Is there a gap in a qutrit chain with the moves 10 ↔ 20, 11 ↔ 21 and 12 ↔ 22?

Each site of an infinite chain has the states |0⟩, |1⟩, |2⟩, and H = Σhᵢ, where hᵢ acts on 2 consecutive sites as P₁ + P₂ + P₃ + P₄, with orthogonal projectors on
P₁: 3|10⟩ − 2|20⟩
P₂: 2|11⟩ − 3|21⟩
P₃: 3|12⟩ − |22⟩
P₄: |02⟩
Bound Δ, the infimum of the positive spectrum over all finite defects and domain walls between zero-energy states.

All bounds are rounded outwards (lower ones down, upper ones up). The percentage width comes from the printed bounds, as does the percentage after “at least”, which is rounded down.

The moves conserve the count N(1) + N(2). Up to period 3, the repeating pattern on which no term acts is 0.

Upper bounds. H maps a finite defect in such patterns only to other shapes and positions of it, and any positive level among these is at least Δ. A search of hundreds of defects for low levels gave these examples:
- …000 101 000…, …000 201 000…, …000 102 000… and …000 202 000… form a closed class, which stays in place. On it 13H = [[18,−6,−6,0], [−6,26,0,−6], [−6,0,26,−6], [0,−6,−6,34]]. Here the lowest level is (26 − 4√13)/13 ≤ 0.8906.
- …000 11 000…, …000 21 000…, …000 12 000… and …000 22 000… form a closed class, which stays in place. On it 130H = [[130,−60,−60,0], [−60,310,0,−60], [−60,0,157,−39], [0,−60,−39,183]]. Here the lowest level is at most 0.4717.
- …000 1 000… and …000 2 000… form a closed class, which stays in place. On it 13H = [[9,−6], [−6,17]]. Here the lowest level is (13 − 2√13)/13 ≤ 0.4453.

On 3 sites, h₁+h₂ splits the strings on which it acts into connected classes:
002: 1
010 020: [[9,−6], [−6,17]]/13, characteristic polynomial 13x² − 26x + 9, eigenvalues (13 − 2√13)/13, (13 + 2√13)/13
011 021: [[4,−6], [−6,22]]/13, characteristic polynomial 13x² − 26x + 4, eigenvalues (13 − 3√13)/13, (13 + 3√13)/13
012 022: [[9,−3], [−3,11]]/10, characteristic polynomial 10x² − 20x + 9, eigenvalues (10 − √10)/10, (10 + √10)/10
100 200 (and 1 more with this spectrum): [[9,−6], [−6,4]]/13, eigenvalues 0, 1
102 202: [[22,−6], [−6,17]]/13, eigenvalues 1, 2
110 120 210 220 (and 1 more with this spectrum): [[130,−60,−60,0], [−60,157,0,−39], [−60,0,180,−60], [0,−39,−60,53]]/130, characteristic polynomial 10985x⁴ − 43940x³ + 54925x² − 21970x + 882, eigenvalues 0.0450, 0.703, 1.30, 1.95
112 122 212 222: [[157,−39,−60,0], [−39,130,0,−39], [−60,0,207,−39], [0,−39,−39,26]]/130, characteristic polynomial 13000x⁴ − 52000x³ + 65000x² − 26000x + 441, eigenvalues 0.0177, 0.812, 1.19, 1.98

Lower bounds. Let εₘ be the least nonzero level of m consecutive terms with open ends. Terms more than 1 apart commute, so their products are ≥ 0, and ‖h‖ ≤ 1. Squaring the block and adding its translates, as Knabe did, then gives Δ ≥ (mεₘ − 1)/(m − 1), which no length below makes positive. More flexibly, a semidefinite program makes Σᵢⱼhᵢhⱼ/(m − |i − j|) − γΣhᵢ/m + Y⊗1 − 1⊗Y ≥ 0 on the block, where Y acts on the excited states of m − 1 terms, within each class of strings that they connect. Over all translates Y cancels and only distant products are missing, so H² ≥ γH and Δ ≥ γ.
m | largest matrix | εₘ ≥ | in the class of | unknowns in Y | γ | seconds
2 | 4 | 0.0177 | 112 | 4 | fails (≈ −0.93) | 0.01
3 | 8 | 0.0397 | 1112 | 45 | 0.105 | 0.07
4 | 16 | 0.0450 | 11000 | 222 | 0.154 | 0.2
5 | 32 | 0.0450 | 110000 | 1053 | 0.203 | 1
6 | 64 | 0.0450 | 1100000 | 5046 | 0.252 | 27
7 | 128 | 0.0450 | 11000000 | – | not run | 0.4

What mattered at m = 5. Each version of that inequality is limited by a worst block state (uncertified), whose products at distance 0, 1, … add up to about the best γ, in units of its energy. With Y = 0 it has 50, 50, ≈0, ≈0, ≈0% of its energy on successive terms (averaged over degenerate states), whereas Y forces equal shares.
version | % of its energy in the leading parts of h | products by distance | γ
Y = 0 | P₁: 50, P₂: 37, P₃: 13 | 1.000, −1.194, ≈0, ≈0, ≈0 | none
no products beyond distance 1 | P₂: 67, P₃: 33 | 1.0000, −0.9388 | 0.0612
full | P₂: 70, P₃: 30 | 1.000, −0.924, 0.049, 0.052, 0.027 | 0.203

So 0.252 ≤ Δ ≤ 0.4453, a width of 43% of the upper bound. The level ε₇ ≤ 0.0451, with 50, 50, ≈0, ≈0, ≈0, ≈0, ≈0% of its energy on successive terms (averaged over its degenerate states), lies at least 82% below Δ: the ends put it inside the bulk gap.